Stability against breakup of charges (−1, −2, −2, +5) of masses (3, 2, 2, 1) in a plane

Four point charges move in a continuous plane, with H = Σ pᵢ²/2mᵢ + Σᵢ<ⱼ qᵢqⱼ/rᵢⱼ and ħ = 1. Particles 1 to 4 have charges −1, −2, −2, +5 and masses 3, 2, 2, 1. E is the bottom of the spectrum, at zero total momentum, with identical particles symmetric in space. Labels such as 14 name groups of particles. Is there a bound state, and by how much?

All bounds are rounded outwards (lower ones down, upper ones up). Percentages come from the printed numbers and, except the first trial function's, are rounded down.

By the HVZ theorem the continuum starts at the lowest breakup into two fragments. A trial energy proves binding only against lower bounds on those. A fragment with no attraction counts as 0, and a pair with attraction −g/r and ν = 1/mᵢ + 1/mⱼ has −2g²/ν. Triples are bounded below by a verified local energy (Barta) or by their pairs. Upper bounds come from Gaussians or from their own breakups. Rounded outwards:
14: g = 5, ν = 4/3, energy −37.5
24, 34: g = 10, ν = 1.5, energy [−133.334, −133.333]
124, 134: [−158.912, −158.140], at least 18% below its pair 24
234: [−222.112, −221.088], at least 65% below its pair 24

The breakups, up to symmetry, are:
fragments | their charges | energy
234 + 1 | +1, −1 | [−222.112, −221.088]
124 + 3 | +2, −2 | [−158.912, −158.140]
12 + 34 | −3, +3 | [−133.334, −133.333]
14 + 23 | +4, −4 | −37.5
123 + 4 | −5, +5 | 0
The lowest is 234 + 1. If the lowest breakup has oppositely charged fragments, their 1/r tail binds them. Here every breakup is of that type. So the system is bound whatever a trial function gives.

A first trial function is exp(−Σ aᵢⱼrᵢⱼ²), with a₁₄ = 1.1, a₂₄ = a₃₄ = 51 and the rest zero. Its kinetic energy is Σaν ≈ (1.1 × 4/3 + 2 × 51 × 1.5) ≈ 154.5. Each ⟨1/r⟩ is √(2π/Ω), where Ω is the pair's resistance in a network of conductances aᵢⱼ: Ω₁₂ = Ω₁₃ = 0.9287, Ω₁₄ = 0.9091, Ω₂₃ = 0.03922, Ω₂₄ = Ω₃₄ = 0.01961. The potential energy is 4 × 2.601 − 5 × 2.629 + 4 × 12.66 − 20 × 17.90 ≈ −310.1. The total, about −155.6, is 30% short of −222.112.

Sums of such Gaussians, symmetrized and with every aᵢⱼ locally optimized as a random search adds terms, under a growing cap on their widths, give in ball arithmetic the upper bounds U. Margins are relative, and rounded down.
Gaussians | U | margin below −222.112 | below −221.088 (no proof) | seconds
1 | −187.5 | −15.6% | −15.2% | 0.03
3 | −219.9 | −0.996% | −0.538% | 0.09
8 | −225.4 | 1.48% | 1.95% | 0.4
20 | −227.432 | 2.39% | 2.86% | 1.2
60 | −227.879 | 2.59% | 3.07% | 3.4
200 | −227.910 | 2.61% | 3.08% | 13

U first passes −222.112 with eight Gaussians. The system is bound, by at least 5.79. A separate splitting of H into triples gives E ≥ −236.12, so the binding energy is at most 15.1.

In the last trial state (⟨1/r⟩ is rounded so as to raise the energy, and ⟨r⟩ is uncertified):
pairs | qᵢqⱼ | ⟨1/r⟩ | ⟨r⟩ | ⟨r⟩ of the pair alone
12, 13 | +2 | 8.9038 | 0.198 | –
14 | −5 | 10.991 | 0.188 | 0.133
23 | +4 | 15.039 | 0.107 | –
24, 34 | −10 | 24.831 | 0.0814 | 0.0750